Quantum energy of a crystal with the zincblende structure at T = 1/4

An infinite crystal has lattice vectors (0, 2, 2), (2, 0, 2) and (2, 2, 0), with A of mass 2 at (0, 0, 0) and B of mass 1 at (1, 1, 1). Each pair along a unit vector n has energy ½κ(n·(u − u′))² in its displacements, with κ = 3 at distance √3 and κ = 2 at distance 2√2. With ħ and Boltzmann's constant 1, bound W, the excess of the quantum over the classical mean energy per mode.

Bounds are rounded outwards (lower ones down, upper ones up), and the gaps between them come from the printed numbers.

W is the mean of g = T(y coth y − 1), y = 2√x, over the eigenvalues x = ω² of D, the matrix of force constants with each row divided by the mass of its site. As a sum of 2Tx/(x + ν²) over Matsubara frequencies ν, g(x) has derivatives of alternating sign. Since (a − b)² ≤ 2a² + 2b² for each spring, x is at most twice the highest ω² of one atom with the rest clamped, so x ≤ 24.

Site A has four springs of 3 to mass 1 and twelve springs of 2 to mass 2, so its own block of D has eigenvalues 6, 6, 6 and it adds to tr D² 3×6² + 4×9/2 + 12×1 = 138.
Site B has four springs of 3 to mass 2 and twelve springs of 2 to mass 1, so its own block of D has eigenvalues 12, 12, 12 and it adds to tr D² 3×12² + 4×9/2 + 12×4 = 498.

For k = 0, 1, …, the moments mₖ = ⟨xᵏ⟩ begin 1, 9, 106, 1449, 43385/2, 689343/2, 11407493/2, 776979051/8. The means of (24 − x)xᵏ begin 15, 110, 1095, 26167/2, 351897/2, 5136739/2.

A Gauss, Radau or Lobatto rule replaces the spectrum by a few weighted nodes with the same moments up to order K, fixing none, one or both ends of x's range as nodes. The others are the roots of a polynomial that is orthogonal under the weight which vanishes at those ends. The rule integrates a Hermite interpolant of g, whose remainder has one sign, so rules with a node at 0 give lower bounds and the others upper bounds.
K = 1: Lobatto gives (5/8) g(0) + (3/8) g(24), so W ≥ 0.824.
   Gauss gives g(9), so W ≤ 1.251.
K = 2: Radau gives (25/106) g(0) + (81/106) g(106/9), so W ≥ 1.120.
   Radau gives (9/10) g(22/3) + (1/10) g(24) ≈ 0.994 + 0.220, so W ≤ 1.214.
K = 3: Lobatto gives (865/5256) g(0) + 0.7867 g(219/22) + (361/7416) g(24) ≈ 0 + 1.044 + 0.107, so W ≥ 1.151.
   Gauss, from the roots of 5x² − 99x + 361, gives 0.5886 g((99 − √2581)/10) + 0.4114 g((99 + √2581)/10) ≈ 0.4991 + 0.6933, so W ≤ 1.193.
K = 4: Radau, from the roots of 190x² − 4383x + 21032, gives 0.08202 g(0) + 0.6270 g(6.807) + 0.2910 g(16.26) ≈ 0 + 0.661 + 0.514, so W ≥ 1.175.
   Radau, from the roots of 1730x² − 30321x + 96064, gives 0.49503 g(4.1517) + 0.48700 g(13.375) + 0.017967 g(24) ≈ 0.381 + 0.769 + 0.040, so W ≤ 1.190.
K = 5: Lobatto, from the roots of 960640x² − 20111610x + 85942541, gives 0.06243 g(0) + 0.5686055 g(5.983247) + 0.3600226 g(14.95239) + 0.0089456 g(24) ≈ 0 + 0.553351 + 0.606068 + 0.019676, so W ≥ 1.1790.
   Gauss, from the roots of 21850x³ − 659260x² + 5491937x − 11206523, gives 0.32088 g(3.0351) + 0.492382 g(9.67999) + 0.186735 g(17.4570) ≈ 0.19982 + 0.64288 + 0.34342, so W ≤ 1.1862.

Gaps are relative to the last row's midpoint, W ≈ 1.18, and some odd K are skipped.
K | W ≥ | W ≤ | gap/W
6 | 1.1832 | 1.1857 | 0.21%
7 | 1.1838 | 1.1852 | 0.12%
8 | 1.18445 | 1.18499 | 0.046%
10 | 1.18468 | 1.18482 | 0.012%
12 | 1.184742 | 1.184774 | 0.0027%
These rules and 12 exact moments took 0.8 s. The Wigner–Kirkwood series begins 3 − 424/45 + 736/15 − 277664/945 ≈ −251.2, with growing terms. Over a range of T, K = 8 gives:
T | W ≥ | W ≤
1 | 0.637846 | 0.637847
1/2 | 0.956333 | 0.956344
1/4 | 1.18445 | 1.18499
1/8 | 1.3071 | 1.3092
1/16 | 1.3686 | 1.3717

Taking diagonal elements on B alone, with moments 1, 12, 166, 2480, 39049, 639014, …, bounds its kinetic energy per coordinate: 0.844210 ≤ ⟨p²/2m⟩ ≤ 0.844222, where classically it is 1/8.